Random isotopes in a harmonic ladder with unequal legs: the zero-point energy

Atoms of mass 1 (A) and 3 (B) on the infinite ladder with unequal legs (one leg of A sites and one of B sites) have one displacement x each. An A site (1/2 of all) has 2 AA bonds and 1 rung bond, and a B site has 2 BB bonds and 1 rung bond. A bond costs ½K(x_i − x_j)², with K = 1 (AA), 3 (BB) and 1 (rung), and each site has a tether x². Independently, with probability 1/5, each atom has its mass multiplied by 4.
Bound the quantum ground-state energy per atom, e, with ħ = 1.

Bounds and ranges, including those in percent, are rounded outwards (lower ends down, upper ends up). Gaps and other percentages come from the printed bounds.

Let ξ = 1 or 1/4 be the factor on an atom's inverse mass, so that ξ_k = ⟨ξᵏ⟩ = 0.85, 13/16, 0.803125, 205/256, 4097/5120. With D the force-constant matrix in mass-weighted coordinates, e = ½ tr √D per atom. This is 0.968767 to 0.968768 if every ξ = 1, and 0.484383 to 0.484384 if every ξ = 1/4. It is jointly concave in the ξ's and, as a trace norm, jointly convex in their square roots. By Jensen's inequality, the uniform crystal with ξ = 0.85 gives e ≤ 0.8932, and that with ξ = 0.81 = ⟨√ξ⟩² gives e ≥ 0.8718. The latter is also the energy of two pure domains, up to rounding.

At most μ₀ = 1 mode per atom can have ω > 0. The moments μ_k = tr Dᵏ per atom are sums over closed walks on the atoms. Staying has the weight 5/m on A and 9/m on B, and stepping along a bond −K/m. Using one atom j times brings a factor ξ_j:
μ₁ = 4ξ₁ = 3.4
μ₂ = 17ξ₂ + (7/3)ξ₁² = 9299/600
μ₃ = 76ξ₃ + 28ξ₁ξ₂ = 643/8
μ₄ = 353ξ₄ + (476/3)ξ₁ξ₃ + (721/9)ξ₂² + (20/3)ξ₁²ξ₂ + (4/3)ξ₁⁴ ≈ 448.4860
μ₅ = 1684ξ₅ + (2660/3)ξ₁ξ₄ + (8120/9)ξ₂ξ₃ + (200/3)ξ₁²ξ₃ + (200/3)ξ₁ξ₂² + (80/3)ξ₁³ξ₂ ≈ 2629.185

Now 2e sums ω over the modes, and μ_k sums ω²ᵏ. By Hölder's inequality, e ≤ ½√(μ₀μ₁) ≤ 0.9220 and e ≥ ½√(μ₁³/μ₂) ≥ 0.7962. Polynomials that are nonnegative for ω ≥ 0 and have no odd power beyond ω, summed over the modes, do better:
(ω − 1.5)²(ω − 2.5)²(ω² + 8ω + 19.75) = ω⁶ − 20.75ω⁴ + 238.1875ω² − 480ω + 277.734375 ≥ 0, so 960e ≤ 277.734375μ₀ + 238.1875μ₁ − 20.75μ₂ + μ₃, or e ≤ 0.8817.
ω(ω − 1.5)²(ω − 2.5)²(316ω³ + 2528ω² + 7201ω + 7680) = 316ω⁸ − 5597ω⁶ + 36387.25ω⁴ − 129135.9375ω² + 108000ω ≥ 0, so 216000e ≥ 129135.9375μ₁ − 36387.25μ₂ + 5597μ₃ − 316μ₄, or e ≥ 0.8484.

Such polynomials with n double roots need the moments up to μ_2n, and the best roots are Gauss nodes. The moments are exact, from an expansion in the fluctuations of ξ with the listed number of terms.
n | μ_2n/μ_(2n−1) | terms | e ≥ | e ≤ | gap/upper bound | seconds from n − 1 to n
2 | 5.58 | 348 | 0.8495 | 0.8794 | 3.4% | 0.004
3 | 6.08 | 1374 | 0.8656 | 0.8740 | 0.96% | 0.006
4 | 6.36 | 4838 | 0.8698 | 0.8730 | 0.37% | 0.01
5 | 6.53 | 15514 | 0.87136 | 0.87269 | 0.15% | 0.04
6 | 6.64 | 48248 | 0.87210 | 0.87260 | 0.057% | 0.1
8 | 6.76 | 419958 | 0.872494 | 0.872564 | 0.0080% | 1
10 | 6.82 | 3417858 | 0.872548 | 0.872561 | 0.0015% | 14
In all, 0.872548 ≤ e ≤ 0.872561.

The random mixture lies 0.075% to 0.077% above two pure domains, so zero-point motion strictly favours demixing. At other probabilities, with n = 9:
probability | μ₁ | μ₂ | e ≥ | e ≤ | excess over domains
0.1 | 3.7 | 17.403 | 0.920693 | 0.920708 | 0.039% to 0.042%
0.25 | 3.25 | 11179/768 | 0.848419 | 0.848456 | 0.088% to 0.093%
0.5 | 2.5 | 1909/192 | 0.727533 | 0.727612 | 0.13% to 0.15%
0.75 | 1.75 | 4219/768 | 0.606147 | 0.606250 | 0.11% to 0.13%
0.9 | 1.3 | 2.9027 | 0.533118 | 0.533191 | 0.05% to 0.07%